Rabi model: lowest level of a sector

A doublet (σz = ±1, σ₊ = σ₋† = |↑⟩⟨↓|) couples to an untruncated oscillator a. In units of a's quantum,
H = a†a + 0.5σz + 0.8(a + a†)(σ₊ + σ₋).
Enclose the lowest energy E among the states that H connects to |0,↓⟩ (no quanta).

Bounds, which may include a small safety margin, are rounded outwards (lower ones down, upper ones up). Gaps, misses and percentage errors come from the printed numbers.

aσ₊ annihilates |0,↓⟩, and a†σ₊ and a†σ₋ alternately generate |0,↓⟩, |1,↑⟩, |2,↓⟩, |3,↑⟩, |4,↓⟩, …. In this chain d(n) = ⟨n|H|n⟩ and β(n) = ⟨n−1|H|n⟩², counting sites from 0.
|2j,↓⟩: d(2j) = 2j − 0.5, β(2j) = 0.64(2j).
|2j+1,↑⟩: d(2j+1) = (2j+1) + 0.5 = 2j + 1.5, β(2j+1) = 0.64(2j+1).
Thus d = −0.5, 1.5, 1.5, 3.5, 3.5, 5.5, 5.5, 7.5, … and β = 0, 0.64, 1.28, 1.92, 2.56, 3.2, 3.84, 4.48, ….

For any weight q > 0, a link can lower the energy by at most qψ(n)² + (β/q)ψ(n−1)², by a completed square. So H ≥ diag R, with R(n) = d(n) − q(n) − β(n+1)/q(n+1) and q(0) = 0. The weights q(2j) = 2j and q(2j+1) = 2j+1 give
R(2j) = 2j − 0.5 − 2j − 0.64 = −1.14,
R(2j+1) = 2j + 1.5 − (2j+1) − 0.64 = −0.14.
So R = −1.14, −0.14, −1.14, −0.14, −1.14, … and E ≥ R(0) = −1.14.

Now keep sites 0 to 5 exact. For the tail, q(2j) = 0.8(2j) and q(2j+1) = 0.8(2j+1) give
R(2j) = 2j − 0.5 − 0.8(2j) − 0.8 = 0.4j − 1.3,
R(2j+1) = 2j + 1.5 − 0.8(2j+1) − 0.8 = 0.4j − 0.1.
Beyond site 5, R(n) ≥ R(6) = −0.1 ≥ x = −0.88, so there the pivots of H − x, eliminated inwards by p(n) = d(n) − x − β(n+1)/p(n+1), are at least q(n). From q(6) = 4.8, rounding down:
p(5): 6.38 − 3.84/4.8 → 5.58
p(4): 4.38 − 3.2/5.58 → 3.806
p(3): 4.38 − 2.56/3.806 → 3.707
p(2): 2.38 − 1.92/3.707 → 1.862
p(1): 2.38 − 1.28/1.862 → 1.692
p(0): 0.38 − 0.64/1.692 → 0.001
All are positive, so E ≥ −0.88. The state ψ = (50, −24, 14, −5, 2, −1) has Σψ² = 3302 and Σdψ² = −1250 + 864 + 294 + 87.5 + 14 + 5.5 = 15, and the links subtract 2(1200√0.64 + 336√1.28 + 70√1.92 + 10√2.56 + 2√3.2) ≥ 2913.4, so ⟨H⟩ ≤ (15 − 2913.4)/3302 ≤ −0.877.

The coupling lowers the level by S = d(0) − E ≈ 0.379. Each row is a separate certificate, whose pivots keep more digits than the worked ones.
last site kept | lower (pivots) | upper (chain cut there) | gap/S | time
1 | −0.91 | −0.78 | 0.34 | 3 ms
2 | −0.901 | −0.853 | 0.13 | 3 ms
3 | −0.8798 | −0.8737 | 0.016 | 4 ms
5 | −0.87858 | −0.87846 | 3.2e-4 | 3 ms
6 | −0.878554 | −0.878540 | 3.7e-5 | 4 ms
8 | −0.878549555 | −0.878549471 | 2.2e-7 | 4 ms

The bound −1.14 misses by 69% of S, of which 68% is ⟨R⟩ − R(0) and 32% the dropped squares. Uncertified, ⟨a†a⟩ ≈ 0.328 and ⟨σz⟩ ≈ −0.643.

Second-order perturbation theory about site 0 gives −0.5 − 0.64/2 ≈ −0.8200, which is too high by 15% of S. Fourth order adds (0.64/2²)(0.64/2 − 1.28/2) ≈ −0.0512, and the sum, −0.8712, is too high by 1.9% of S. Without the odd links (rotating-wave approximation) the lowest level is the unpaired |0,↓⟩, at −0.5, which is too high by 100% of S.

With the couplings scaled by λ, new round weights, and the miss and S taken from each row's upper bound:
λ | bound from the least R | E | its miss/S
0.25 | −0.5400 | [−0.5203, −0.5202] | 98%
0.5 | −0.6600 | [−0.5834, −0.5833] | 92%
1.5 | −1.940 | [−1.524, −1.523] | 41%
2 | −3.060 | [−2.591, −2.590] | 22%
3 | −6.260 | [−5.772, −5.771] | 9.3%